An interlayer exciton in a magnetic field

The carriers' planes are d = 0.2 apart, so v = 1/√(r² + 0.04). In excitonic units the relative motion in the continuum plane has H = −½∇² + V, with V = −v + 0.0078125r² for equal masses and zero pseudomomentum in a field B = 0.25. Enclose E, the second level with angular momentum m = 2.

Bounds are rounded outwards (lower ones down, upper ones up), and coefficients so as to lower each tangent and raise the parabola. Gaps and percentages come from the printed numbers.

On radial functions, with measure r dr, H = −½(d²/dr² + (1/r)d/dr) + 2/r² + V. Near 0, v ≈ 5 − 62.5r², and far out v ≈ 1/r − 0.02/r³. Since V ≥ −1/r, the Coulomb level with one node, n = 7/2, gives E ≥ −1²/(2·3.5²) = −2/49. V is convex in 1/r, so it lies above its tangent at r = 4.7, 0.5173 − 2.62/r. Hence E ≥ 0.5173 − 2.62²/(2·3.5²) ≥ 0.2371. V is concave in r², so it lies below the parabola −0.2497 + 0.01013r² that touches at r = 6. Its frequency is ω = √0.02026, so E ≤ −0.2497 + 5ω ≤ 0.462.

Some values, each from the unrounded v:
r | r·v | V | tangent | parabola
0.2 | 0.707 | −3.54 | −12.6 | −0.249
0.5 | 0.928 | −1.86 | −4.72 | −0.247
1 | 0.981 | −0.973 | −2.10 | −0.240
3 | 0.998 | −0.262 | −0.356 | −0.159
4 | 0.999 | −0.125 | −0.138 | −0.0876
5 | 0.999 | −0.00453 | −0.00670 | 0.00355
8 | 1.00 | 0.375 | 0.190 | 0.399
10 | 1.00 | 0.681 | 0.255 | 0.763
30 | 1.00 | 7.00 | 0.430 | 8.87

Temple's E ≥ ⟨H⟩ − variance/(ρ − ⟨H⟩) needs a floor ρ under all but two levels of m = 2. The tangent at r = 5.5, with n = 9/2, gives 0.7087 − 3.598²/(2·4.5²) ≥ 0.389, which is below E. Counting nodes in a staircase below V gives ρ = 0.651.

Lehmann's and Ritz's bounds from r² (1 + αr)exp(−αr), with a geometric sequence of α chosen afresh in each row. The moments (uncertified) are Ritz's, and the variance is that of the mixture with the highest Temple bound. Gaps are relative to the last ⟨v⟩.
functions | first α | ratio | ⟨r⟩ | ⟨v⟩ | variance | lower | upper | gap/⟨v⟩ | seconds, given the α
2 | 0.88 | 1.2 | 5.07 | 0.291 | 0.022 | 0.328 | 0.427 | 0.40 | 0.01
3 | 1 | 1.2 | 5.19 | 0.259 | 0.011 | 0.365 | 0.407 | 0.17 | 0.01
4 | 1 | 1.2 | 5.52 | 0.243 | 0.0040 | 0.386 | 0.403 | 0.069 | 0.01
6 | 0.9 | 1.2 | 5.30 | 0.247 | 0.0015 | 0.3923 | 0.3962 | 0.016 | 0.02
9 | 0.7 | 1.2 | 5.34 | 0.245 | 2.7e-4 | 0.39502 | 0.39547 | 0.0018 | 0.02
13 | 0.5 | 1.2 | 5.34 | 0.245 | 9.5e-6 | 0.395333 | 0.395365 | 1.3e-4 | 0.03
18 | 0.3 | 1.2 | 5.33 | 0.245 | 3.1e-6 | 0.3953516 | 0.3953614 | 4.0e-5 | 0.05

So 0.3953516 ≤ E ≤ 0.3953614. Half of the variance comes from r < 2.7 with two functions, and from r < 7.4 with 18. Relative to ⟨v⟩, the earlier lower bounds fall short of the best upper one by 178% (Coulomb) and 65% (tangent).

Some low levels:
m, level | tangent | parabola | lower | upper
0, 1 | −1.465 | −0.471 | −1.00533 | −1.00531
1, 1 | −0.1855 | −0.0404 | −0.14824 | −0.14822
0, 2 | −0.1855 | 0.1555 | −0.05233 | −0.05232
2, 1 | 0.0642 | 0.1555 | 0.11424 | 0.11425
1, 2 | 0.0642 | 0.3151 | 0.19791 | 0.19793
0, 3 | 0.0642 | 0.462 | 0.28597 | 0.28603
So 2p lies at least 0.0958 below 2s.